Spin conditions in density-matrix bounds: SbF, (8e, 6o)

The bond length is set to 1.95 Å. H is the Coulomb Hamiltonian of 8 electrons in the 6 natural orbitals of a CASSCF/def2-SVP (core potential on Sb) solution, averaged equally over ³A₂ and ¹A₁, with 12 inner orbitals (7 a₁, 1 a₂, 2 b₁, 2 b₂) kept full. This finite model is defined by its integrals in double precision, and its lower bounds say nothing about the continuum.

Orbitals (C2v labels; main atomic weights):
1 (b₁), 2 (b₂): F 2pπ
3 (a₁): σ; F 2p 78%, Sb 5p 17%
4 (b₁), 5 (b₂): Sb 5pπ
6 (a₁): σ*; Sb 5p 54%, F 2p 12%, non-valence 26%

The determinant Φ with occupations |222110⟩ and unpaired spins up lies at −338.6171 hartree. E is H's lowest triplet eigenvalue, in millihartree (mEh) from there, and −E will be called the correlation energy. How much does each way of imposing the spin tighten the lower bound, and can the bounds order the triplet and the singlet of this H?

Energy bounds are rounded outwards (lower ones down, upper ones up). The gaps and percentages that follow come from the printed numbers, and are rounded up where marked ≤.

⟨H⟩ is linear in the one- and two-electron density matrices (the moments), so its minimum under conditions that every state obeys is a lower bound, here certified in interval arithmetic. The minimizing moments are called the optimum. With annihilators a, occupations n = a†a and their total N, ⟨B†B⟩ ≥ 0 for any linear combination B of monomials aa (D), a†a† (Q) or a†a (G). For aaa (T1) or a†aa (T2), the three-electron terms cancel in ⟨B†B + BB†⟩ ≥ 0. T2′ is ⟨B†B + CC†⟩ ≥ 0, where C is of type a†aa and B adds single annihilators to it.

Full CI (28 ³A₂ functions) gives a state Ψ with the leading weights |222110⟩ 0.982, |220112⟩ 0.012, |121211⟩ 0.0024, |211121⟩ 0.0024, |221111⟩ 0.00030, |112220⟩ 0.00026 and occupations 1.997, 1.997, 1.971, 1.003, 1.003, 0.030. Ψ proves E ≤ −29.870 and is numerically exact, so a lower bound's gap to that is its own slack. The lowest singlet (¹A₁, led by |222200⟩ 0.490, |222020⟩ 0.490) is at most 8.844 and the lowest quintet (⁵B₁, led by |212111⟩ 0.983, |112211⟩ 0.0093) is at most 540.2.

With only ⟨X(N − 8)⟩ = 0, for X = 1 or a†a, every spin is admitted. ⟨X(S_z − 1)⟩ = 0 admits every S ≥ 1. ⟨S²⟩ = 2 on spin-averaged moments admits mixtures, such as 2/3 singlet and 1/3 quintet (2/3×0 + 1/3×6 = 2). Those trial states give 2/3×8.844 + 1/3×540.2 ≈ 186.0, which is above E, so this mixture does no harm. One can also fix ⟨S²⟩ together with any S_z of the triplet. In the top component, S_z = 1, which is Ψ's and has 5 ↑ and 3 ↓ electrons, ⟨S₋S₊⟩ = 2 − 1×2 = 0, so ⟨XS₊⟩ = 0 as well.

Lower bounds on E, with gaps over the correlation energy:
imposed | moments | DQG | DQG+T1 | DQG+T1+T2′ | seconds | ⟨S²⟩ at DQG
no spin | 120 | −30.813 (3.2%) | −30.404 (1.8%) | −29.921 (0.17%) | 0.1/0.2/0.7 | 2.01
S², averaged | 120 | −30.803 (3.1%) | −30.294 (1.4%) | −29.920 (0.17%) | 0.1/0.2/0.7 | 2.00
S_z = 1 alone | 276 | −30.001 (0.44%) | −29.990 (0.40%) | −29.872 (≤ 0.0067%) | 0.3/0.5/2.6 | 2.00
S², S_z = 0 | 276 | −30.553 (2.3%) | −30.238 (1.2%) | −29.906 (0.12%) | 0.3/0.5/2.1 | 2.00
S², S_z = 1, S₊ | 276 | −30.001 (0.44%) | −29.990 (0.40%) | −29.871 (≤ 0.0034%) | 0.3/0.5/2.5 | 2.00

The top component closes 86% of the averaged DQG gap.

Even in the top component, the DQG optimum violates T1, for example on orbitals 1, 2 [F 2pπ], 3 [σ] and 6 [σ*]. Take B₁ = a₃↓a₁↓a₁↑, B₂ = a₃↓a₂↓a₂↑ and B₃ = a₆↓a₆↑a₃↓ (braces are anticommutators).
rounded mean of | Ψ | DQG
{B₁†, B₁} = n₁↑n₁↓n₃↓ + (1−n₁↑)(1−n₁↓)(1−n₃↓) = 1 − n₁↑ − n₁↓ − n₃↓ + n₁↑n₁↓ + n₁↑n₃↓ + n₁↓n₃↓ | 0.983792 | 0.983629
{B₂†, B₂} = n₂↑n₂↓n₃↓ + (1−n₂↑)(1−n₂↓)(1−n₃↓) | 0.983792 | 0.983629
{B₃†, B₃} = n₃↓n₆↑n₆↓ + (1−n₃↓)(1−n₆↑)(1−n₆↓) | 0.000265 | 0.000228
{B₁†, B₂} = [n₃↓ + (1−n₃↓)]a†₁↑a†₁↓a₂↓a₂↑ = a†₁↑a†₁↓a₂↓a₂↑ | 0.000131 | 0.000129
{B₁†, B₃} = [n₃↓ + (1−n₃↓)]a†₁↑a†₁↓a₆↓a₆↑ = a†₁↑a†₁↓a₆↓a₆↑ | −0.011335 | −0.011260
{B₂†, B₃} = [n₃↓ + (1−n₃↓)]a†₂↑a†₂↓a₆↓a₆↑ = a†₂↑a†₂↓a₆↓a₆↑ | −0.011335 | −0.011260
For B = B₁ + B₂ + 72B₃, the last column gives ⟨B†B + BB†⟩ = 0.983629 + 0.983629 + 5184×0.000228 + 2×0.000129 − 144×0.011260 − 144×0.011260 = −0.093412, against 0.077126 in Ψ. Alone, this 3×3 block gives E ≥ −29.998, closing 2.3% of the gap.

There too, the DQG optimum violates T2, for example on orbitals 1 [F 2pπ], 3 [σ], 4 [Sb 5pπ] and 6 [σ*]. Take B₁ = a†₆↑a₃↓a₁↓ and B₂ = a†₁↑a₄↓a₁↓.
rounded mean of | Ψ | DQG
{B₁†, B₁} = n₁↓n₃↓(1−n₆↑) + (1−n₁↓)(1−n₃↓)n₆↑ = n₆↑ + n₁↓n₃↓ − n₁↓n₆↑ − n₃↓n₆↑ | 0.982319 | 0.982118
{B₂†, B₂} = (1−n₁↑)n₁↓n₄↓ + n₁↑(1−n₁↓)(1−n₄↓) | 0.000033 | 0.000024
{B₁†, B₂} = [n₁↓ + (1−n₁↓)]a†₁↑a†₃↓a₆↑a₄↓ = a†₁↑a†₃↓a₆↑a₄↓ | 0.005613 | 0.006092
In the last column the cross term's size exceeds the Cauchy–Schwarz limit √(0.982118×0.000024) = 0.004855. For B = B₁ − 117B₂, ⟨B†B + BB†⟩ = 0.982118 + 13689×0.000024 − 234×0.006092 = −0.114874, against 0.120614 in Ψ. Alone, this 2×2 block gains next to nothing.

With averaged moments, the DQG optimum violates T1, for example on orbitals 3 [σ] and 6 [σ*]. For B = a₆↑a₃↓a₃↑, {B†, B} = n₃↑n₃↓n₆↑ + (1−n₃↑)(1−n₃↓)(1−n₆↑) = 1 − n₃↑ − n₃↓ − n₆↑ + n₃↑n₃↓ + n₃↑n₆↑ + n₃↓n₆↑ has the mean 0.0003 in the averaged Ψ, but −0.0004 in that optimum.

The singlet is bounded with averaged moments and ⟨S²⟩ = 0. With the top component's bounds and the two trial energies, that encloses its height above the triplet.
conditions | singlet ≥ | at least | at most
DQG | 8.428 | 8.428 − (−29.870) = 38.298 | 8.844 − (−30.001) = 38.845
DQG+T1 | 8.482 | 8.482 − (−29.870) = 38.352 | 8.844 − (−29.990) = 38.834
DQG+T1+T2′ | 8.795 | 8.795 − (−29.870) = 38.665 | 8.844 − (−29.871) = 38.715
DQG proves that the triplet is the lower of the two in these orbitals, and the last rung pins the splitting to a width of 0.050, or 0.13% of the trial energies' difference.